Two qubits with XY exchange, and two modes with rotating-wave and longitudinal coupling

With Pauli matrices X, Y, Z and untruncated oscillators a and b, in units of a's quantum,
H = 0.25(Z₁ + Z₂) − 0.5(X₁X₂ + Y₁Y₂) + a†a + 2b†b + [(0.5X₂ − 0.5iY₂)a† + h.c.] + 0.4Z₁(b + b†).
Bound the ground energy E from below, by sums of squares and by constraints on the ground state's moments.

Bounds are rounded outwards (lower ones down, upper ones up). Gaps and percentages come from the printed numbers.

H is real and commutes with Z₁Z₂(−1)^(a†a). A Ritz state with up to 6 quanta gives E ≤ −1.36119737, which is S ≈ 0.361 below the uncoupled level at −1.000. Dropping the squares A†A with A = 0.5X₂ − 0.5iY₂ + a and 2A†A with A = 0.2Z₁ + b leaves −0.58 + 0.25(Z₁ − Z₂) − 0.5(X₁X₂ + Y₁Y₂), so E ≥ −1.6981, a gap of 0.93 S.

Any other squares A†A may be dropped too, if what remains acts on the qubits alone. Letting A combine a, a†, b, b† and qubit operators of the same symmetry gives −1.4224, closing 82% of that gap. Further terms in A, the best pair first, with the runners-up in brackets:
Z₂a and Z₂a†: −1.3651, 99% closed (in their place, the pair with Z₁Z₂a would reach about −1.3676 and that with Z₁a −1.3779).
Z₁Z₂b and Z₁Z₂b†: −1.3623, 99.7% closed (in their place, the pair with Z₁b would reach about −1.3623 and that with Z₂b −1.3625).

Pruned and rounded, such a certificate is H = R + Σ Qᵢⱼvᵢ†vⱼ, with Q positive semidefinite and given by its lower triangle:
v = (X₂, iY₂, iZ₁Y₂, a, a†, Z₂a, Z₂a†),
Q = [0.388; −0.119, 0.074; −0.23, 0.039, 0.165; 0.25, −0.133, −0.1, 0.438; 0.141, −0.024, −0.1, 0.061, 0.062; −0.25, 0.133, 0.1, −0.061, −0.061, 0.438; 0.141, −0.024, −0.1, 0.061, 0.061, −0.061, 0.062].
v = (Z₁, Z₂, X₁X₂, iX₁Y₂, iY₁X₂, b, b†),
Q = [0.175; −0.109, 0.127; 0.061, −0.071, 0.041; 0.098, −0.098, 0.055, 0.079; −0.152, 0.152, −0.086, −0.122, 0.191; 0.361, 0.042, −0.024, 0.033, −0.052, 1.985; 0.039, −0.042, 0.024, 0.033, −0.052, 0, 0.015].
Expanding reproduces H's terms with oscillators, for example:
X₂a: 0.25 + 0.141 + 0.133 − 0.024 = 0.5
iY₂a: 0.25 + 0.141 + 0.133 − 0.024 = 0.5
Z₁b: 0.361 + 0.039 = 0.4
a†a: 0.438 + 0.062 + 0.438 + 0.062 = 1
b†b: 1.985 + 0.015 = 2
Z₂b: 0.042 − 0.042 = 0
Z₁X₂a: 0.1 − 0.1 = 0
iZ₁Y₂a: 0.1 − 0.1 = 0
X₁X₂b: −0.024 + 0.024 = 0
iX₁Y₂b: −0.033 + 0.033 = 0
What remains is R = −1.379 + 0.002Z₁Z₂, whose lowest eigenvalue gives E ≥ −1.381. This short version closes 94% of the first gap.

Allowing every A that is linear in the oscillators is the same as minimizing ⟨H⟩ over moments of degree 2 with all ⟨A†A⟩ ≥ 0, and gives −1.3612008. An eigenstate also has ⟨[H, O]⟩ = 0.
A ground state has ⟨O†[H, O]⟩ ≥ 0 as well, since O cannot lower its energy. The cases that limit the fourth moments are
O = a²: ⟨X₂a†²a − iY₂a†²a + 2a†²a²⟩ ≤ 0.
O = ab: ⟨0.4Z₁a†b†a + 0.5X₂a†b†b − 0.5iY₂a†b†b + 3a†b†ab⟩ ≤ 0.
O = b²: ⟨0.8Z₁b†²b + 4b†²b²⟩ ≤ 0.

In the table O runs over the products whose commutator fits the degree, and ⟨Oᵢ†[H, Oⱼ]⟩ is a positive matrix. A row keeps the bound from a subset of its constraints if that came out higher.
constraints | moments | lower bound | gap/S | time
degree 2: squares | 65 | −1.3612008 | 9.5e-6 | 10 ms
and [H, O] | 65 | −1.3612000 | 7.3e-6 | 10 ms
and O†[H, O] | 65 | −1.3612000 | 7.3e-6 | 40 ms
degree 4: squares alone | 291 | −1.3612008 | 9.5e-6 | 0.2 s
and O†[H, O] for O = a², ab, b² | 291 | −1.36119738* | 2.8e-8 | 0.2 s
and [H, O] | 291 | −1.36119738* | 2.8e-8 | 0.3 s
and O†[H, O] | 291 | −1.36119738* | 2.8e-8 | 0.5 s
*Proved, but the solver was too inaccurate to tell whether these constraints give more.
Squares of degree 4 alone gain nothing, as their quartic terms cannot cancel. The solver's residuals are bounded with the ground state's ‖aᵏψ‖ ≤ 1 and ‖bᵏψ‖ ≤ 0.2ᵏ, which follow from taking those powers for O. Maximizing ⟨H⟩ under the last row's constraints gives E ≤ −1.3611972 with no trial state.

With ⟨H⟩ held below the Ritz bound, the sixth row encloses these moments of the equal mixture of ground states:
moment | first row's optimum (uncertified) | proved
⟨Z₁⟩ | −0.407 | [−0.4070, −0.4069]
⟨Z₂⟩ | 0.071 | [0.0705, 0.0706]
⟨X₁X₂⟩ | 0.781 | [0.7806, 0.7807]
⟨Y₁Y₂⟩ | 0.781 | [0.7806, 0.7807]
⟨X₂a⟩ | −0.300 | [−0.2999, −0.2998]
⟨iY₂a⟩ | −0.300 | [−0.2999, −0.2998]
⟨Z₁b⟩ | −0.122 | [−0.1218, −0.1217]
⟨a²⟩ | within 1e-4 of 0 | [−0.0001, 0.0001]
⟨a†a⟩ | 0.168 | [0.1681, 0.1682]